Charge transfer with three strictly correlated electrons on 8 sites of a square lattice

A finite lattice model has three electrons, at most one per site. The sites are A (0,0), B (0,1), C (1,1), D (4,0), E (4,1), F (5,1), G (4,2), H (5,2):

  A       D
  B C     E F
          G H

The Coulomb pair energy 100/r is rounded to w = 100, 71, 50, 45, 33, 32, 25, 24, 22, 20, 20, 19 at squared distances r² = 1, 2, 4, 5, 9, 10, 16, 17, 20, 25, 26, 29. For 0 ≤ x ≤ 0.6 the mean occupations are ρ = A x, B x, C 0.6 − x, D 0.5, E 0.7 − x, F 0.6 − x, G 0.5, H 0.1 + x. A plan is a mixture of configurations (lists of occupied sites) with these means, and V(x) is the least mean repulsion of any plan.

The pair energies are
    B   C  D   E   F   G   H
A 100  71 25  24  20  22  19
B     100 24  25  20  24  20
C         32  33  25  32  24
D            100  71  50  45
E                100 100  71
F                     71 100
G                        100

Lower bounds. For a potential u on the sites, let c be the least of repulsion minus summed u over the 56 configurations. Averaging over a plan gives V(x) ≥ c + Σ u_i ρ_i(x), a line of slope u_A + u_B + u_H − u_C − u_E − u_F. Each u below is optimal at the stated x, and a configuration that attains c is in brackets.
1. At x = 0, u = (0, 3, 19, 104, 155, 97, 104, 67) has c = 146 − 259 = −113 (AEG) and Σuρ = 288.8 − 201x, so V ≥ 175.8 − 201x.
2. At x = 0.6, u = (48, 49, 26, 0, 26, 16, 53, 44) has c = 146 − 150 = −4 (ABG) and Σuρ = 74.3 + 73x, so V ≥ 70.3 + 73x.
3. Lines 1 and 2 cross at x ≈ 0.39, where u = (0, 2, 14, 79, 106, 96, 79, 70) has c = 114 − 176 = −62 (AEH) and Σuρ = 226.2 − 144x, so V ≥ 164.2 − 144x.
4. Lines 1 and 3 cross at x ≈ 0.20, where u = (0, 1, 14, 79, 109, 95, 78, 65) has c = 97 − 157 = −60 (ADG) and Σuρ = 226.7 − 152x, so V ≥ 166.7 − 152x.
5. Lines 2 and 3 cross at x ≈ 0.43, where u = (13, 15, 27, 0, 27, 17, 54, 45) has c = 114 − 85 = 29 (ACH) and Σuρ = 76.8 + 2x, so V ≥ 105.8 + 2x.
6. Lines 1 and 4 cross at x ≈ 0.19, where u = (0, 1, 14, 99, 148, 95, 97, 65) has c = 97 − 196 = −99 (ADG) and Σuρ = 273.5 − 191x, so V ≥ 174.5 − 191x.
7. Lines 3 and 4 cross at x ≈ 0.31, where u = (0, 1, 14, 79, 106, 95, 78, 68) has c = 97 − 157 = −60 (ADG) and Σuρ = 224.9 − 146x, so V ≥ 164.9 − 146x.
8. Lines 1 and 6 cross at x = 0.13, where u = (0, 1, 17, 102, 151, 95, 100, 65) has c = 97 − 202 = −105 (ADG) and Σuρ = 280.4 − 197x, so V ≥ 175.4 − 197x.

Upper bounds. At both ends, and wherever the highest line changes, a plan attains it:
x = 0: 0.4 CEF + 0.2 DEG + 0.2 DFG + 0.1 CDG + 0.1 CEH costs 0.4·158 + 0.2·250 + 0.2·192 + 0.1·114 + 0.1·128 = 175.8.
Lines 1 and 8, x = 0.4/4 = 0.1: 0.3 DFG + 0.2 CEF + 0.2 CEH + 0.1 AEG + 0.1 BDG + 0.1 CDE costs 0.3·192 + 0.2·158 + 0.2·128 + 0.1·146 + 0.1·98 + 0.1·165 = 155.7.
Lines 8 and 6, x = 0.9/6 = 0.15: 0.25 CEH + 0.25 DFG + 0.2 CEF + 0.1 ADG + 0.1 BDG + 0.05 AEG + 0.05 BDE costs 0.25·128 + 0.25·192 + 0.2·158 + 0.1·97 + 0.1·98 + 0.05·146 + 0.05·149 = 145.85.
Lines 6 and 4, x = 7.8/39 = 0.2: 0.2 BDG + 0.2 CEF + 0.2 CEH + 0.2 DFG + 0.1 ADG + 0.1 AEH costs 0.2·98 + 0.2·158 + 0.2·128 + 0.2·192 + 0.1·97 + 0.1·114 = 136.3.
Lines 4 and 7, x = 1.8/6 = 0.3: 0.3 CEH + 0.2 BDG + 0.1 ADG + 0.1 AEH + 0.1 AFG + 0.1 BDF + 0.1 DFG costs 0.3·128 + 0.2·98 + 0.1·97 + 0.1·114 + 0.1·113 + 0.1·115 + 0.1·192 = 121.1.
Lines 7 and 3, x = 0.7/2 = 0.35: 0.3 BDG + 0.2 AEH + 0.15 AFG + 0.15 CEH + 0.1 CDH + 0.05 BDF + 0.05 DFG costs 0.3·98 + 0.2·114 + 0.15·113 + 0.15·128 + 0.1·101 + 0.05·115 + 0.05·192 = 113.8.
Lines 3 and 5, x = 58.4/146 = 0.4: 0.3 AEH + 0.3 BDG + 0.2 CDH + 0.1 AFG + 0.1 BFG costs 0.3·114 + 0.3·98 + 0.2·101 + 0.1·113 + 0.1·115 = 106.6.
Lines 5 and 2, x = 35.5/71 = 0.5: 0.3 BDG + 0.2 AEH + 0.2 BDH + 0.1 ACH + 0.1 AFG + 0.1 AGH costs 0.3·98 + 0.2·114 + 0.2·89 + 0.1·114 + 0.1·113 + 0.1·141 = 106.8.
x = 0.6: 0.4 BDH + 0.2 ABG + 0.2 AGH + 0.1 ADG + 0.1 AEH costs 0.4·89 + 0.2·146 + 0.2·141 + 0.1·97 + 0.1·114 = 114.1.
Mixing neighbouring plans attains it in between, so V is exact throughout. Its greatest sag below its end-to-end chord is 28.07, and relative to that the largest gap was 37% with 2 lines, 17% with 3 or 4, 2.0% with 5 and 0.43% with 6 or 7.

At a kink two potentials are optimal, so their difference stops a combination of counts n from fluctuating:
x | slope | in every optimal plan
0.1 | −201 → −197 | n(A) − n(EG) = −1
0.15 | −197 → −191 | n(ABFH) = 1
0.2 | −191 → −152 | 39n(E) + 20n(D) + 19n(G) = 39, and also n(DE) = 1
0.3 | −152 → −146 | n(H) − n(E) = 0
0.35 | −146 → −144 | 2n(H) + n(BFG) = 2
0.4 | −144 → 2 | 46n(ABC) + 27n(GH) = 73
0.5 | 2 → 73 | 36n(A) + 35n(B) + n(D) = 36, and also n(AB) = 1
For any bias b between −144 and 2, V(x) − bx is least at x = 0.4.